Rabi-coupled bosons on the kagome lattice at filling 1

Each site of the infinite kagome lattice (corner-sharing triangles) holds any number of bosons a and b, with n = n_a + n_b. A site has 4 neighbours.
H = −Σ_⟨ij⟩ K_ij + Σ u_i, with K_ij = a_i†a_j + b_i†b_j + h.c. and u = 6n_a(n_a − 1) + 6n_b(n_b − 1) + 36n_a n_b − (3/2)(a†b + b†a).
Bound e, the lowest energy per site at mean density ⟨n⟩ = 1.

Bounds and percentage ranges are rounded outwards (lower ends down, upper ends up). Gaps and other percentages come from the printed numbers.

Anderson's bound writes H as a sum of overlapping cluster Hamiltonians h, each at least its lowest level. Single bonds need no chemical potential here. Each h conserves N = Σ n, so small N can be diagonalized (levels at or near the minimum are rounded down, to certified floors). For the tail of large N, h is bounded by a sum of one-site floors, since ±K_ij ≤ n_i + n_j, and minimizing over the composition, with a†b + b†a ≤ n, gives u ≥ 6n² − (15/2)n.
A bond has h = −K₁₂ + ¼(u₁ + u₂). On |b, b⟩, |a, b⟩, |a, a⟩, |b², 0⟩, |ab, 0⟩, |a², 0⟩ (symmetrized) it is [0, −(3/8)√2, 0, −2, 0, 0; −(3/8)√2, 0, −(3/8)√2, 0, −2, 0; 0, −(3/8)√2, 0, 0, 0, −2; −2, 0, 0, 3, −(3/8)√2, 0; 0, −2, 0, −(3/8)√2, 9, −(3/8)√2; 0, 0, −2, 0, −(3/8)√2, 3]. For N = 0…2 the lowest levels are 0, −1.375, −1.497. For whole n the floor is 1.5n² − 2.875n ≥ 1.6n − 2.975 on each end, so h ≥ 1.6N − 5.95, which is at least −1.15 from N = 3 on. So e ≥ 2 × (−1.497) ≥ −2.994.

For the star of bonds around a site, let h be 0.69u − 3.26n at the centre, plus the mean of 0.31u − 0.18n − 2K over its 4 neighbours. For N = 0…10 the lowest levels are 0, −4.524, −5.075, −5.455, −5.666, −5.6732, −5.164, −4.503, −3.701, −2.713, −1.499. For whole n the floor is 4.14n² − 10.435n ≥ 1.2n − 7.495 on the centre and 0.465n² − 1.12625n ≥ 1.2n − 2.79375 on each of 4 tips, so h ≥ 1.2N − 18.67, which is at least −5.47 from N = 11 on. The stars add up to H with u replaced by u − 3.44n, so e ≥ 3.44 − 5.6732 ≥ −2.234.

Trial states bound e from above. The best Gutzwiller product of one-site states that was found has probabilities P(0), P(1), … ≈ 0.068, 0.865, 0.066, 0.001, <0.001, … with |⟨a⟩| = 0.39 and |⟨b⟩| = 0.39. From its unrounded amplitudes, on-site energy −0.427 and hopping −1.24 give e ≤ −1.667. Products of clusters of 2 sites, holding 1/4 of the bonds, give −1.723. Those of 3 sites, holding 1/2 of the bonds, give −1.801. A pair gas starts from n = 1 everywhere, each site in its lowest state, with energy −1.5. Exciting a bond to the normalized first-order correction to its two sites costs Δ = 480/29, with matrix element τ = 1.857. Let ψ be the square root of a distribution that excites disjoint bonds with weight y² each, y = 0.1. As ψ ≥ 0 and no off-diagonal element of H is positive, other hops can be dropped, and a bond that is excited with probability w adds at most w(Δ − 2τ/y). The monomer–dimer recursion gives w ≥ 0.009352. With 2 bonds per site that adds at most −0.385, so e ≤ −1.885.

In the table, a cluster's bonds first have equal weights within a class, each with its share of its ends. Then each u, n and bond gets its own weight. The chemical potential is optimized for every entry. Sectors up to the listed N are certified one by one, on symmetric states, which hold the lowest level by Perron–Frobenius. A star's rim is the bonds among its tips. Gaps from the reweighted bounds to −1.885 are relative to T = 0.695, the size of the retained hopping energy in the pair gas.
clusters | sites | N ≤ | states in the largest sector | e ≥ (equal) | e ≥ (reweighted) | gap | seconds
bonds | 2 | 18 | 670 | −2.994 | −2.994 | 160% | 0.2
pairs of adjacent bonds | 3 | 6 | 246 | −2.619 | −2.569 | 98% | 0.1
triangles | 3 | 6 | 93 | −2.545 | −2.545 | 95% | 0.04
stars | 5 | 11 | 10390 | −2.286 | −2.234 | 50% | 2
stars with their rims | 5 | 11 | 24212 | −2.323 | −2.233 | 50% | 8

Once averaged over the lattice's symmetries, a state has the same ⟨n⟩, ⟨u⟩ and ⟨K⟩ throughout each class, and reweighting exploits that. The optimum of the equally weighted stars with their rims has these uncertified averages:
part | averages | its best share of the class's u or K
α: 1 site of degree 4 | ⟨n⟩ = 1.00, ⟨u⟩ = −0.40 | 0.66
β: 4 sites of degree 2 | ⟨n⟩ = 1.00, ⟨u⟩ = −0.58 | 0.34
4 bonds α–β | ⟨K⟩ = 0.85 | 0.97
2 bonds β–β | ⟨K⟩ = 1.01 | 0.03
After reweighting, ⟨u⟩ = −0.48 on sites and ⟨K⟩ = 0.87 on bonds. Leaving the weights of n, of u or of the bonds unoptimized gives −2.274, −2.309 or −2.318. With all weights free, also making equivalent sites agree on every P(n) up to n = 4 gives −2.228. At the reweighted optimum (−2.233) the 5-site cluster has N = 5. Thus −2.228 ≤ e ≤ −1.885, and the Gutzwiller bound is too high by 31% to 81% of T.

With the hopping scaled by s, using reweighted stars:
s | e ≥ | Gutzwiller e ≤
1/4 | −1.533 | −1.500
1/2 | −1.646 | −1.500
3/4 | −1.871 | −1.500
5/4 | −2.744 | −2.094
3/2 | −3.386 | −2.731
2 | −4.933 | −4.272
As e is concave in s, the true hopping energy at s = 1 is at least (−3.386 + 1.885)/0.5 = −3.002 and at most (−1.885 + 1.646)/0.5 = −0.478.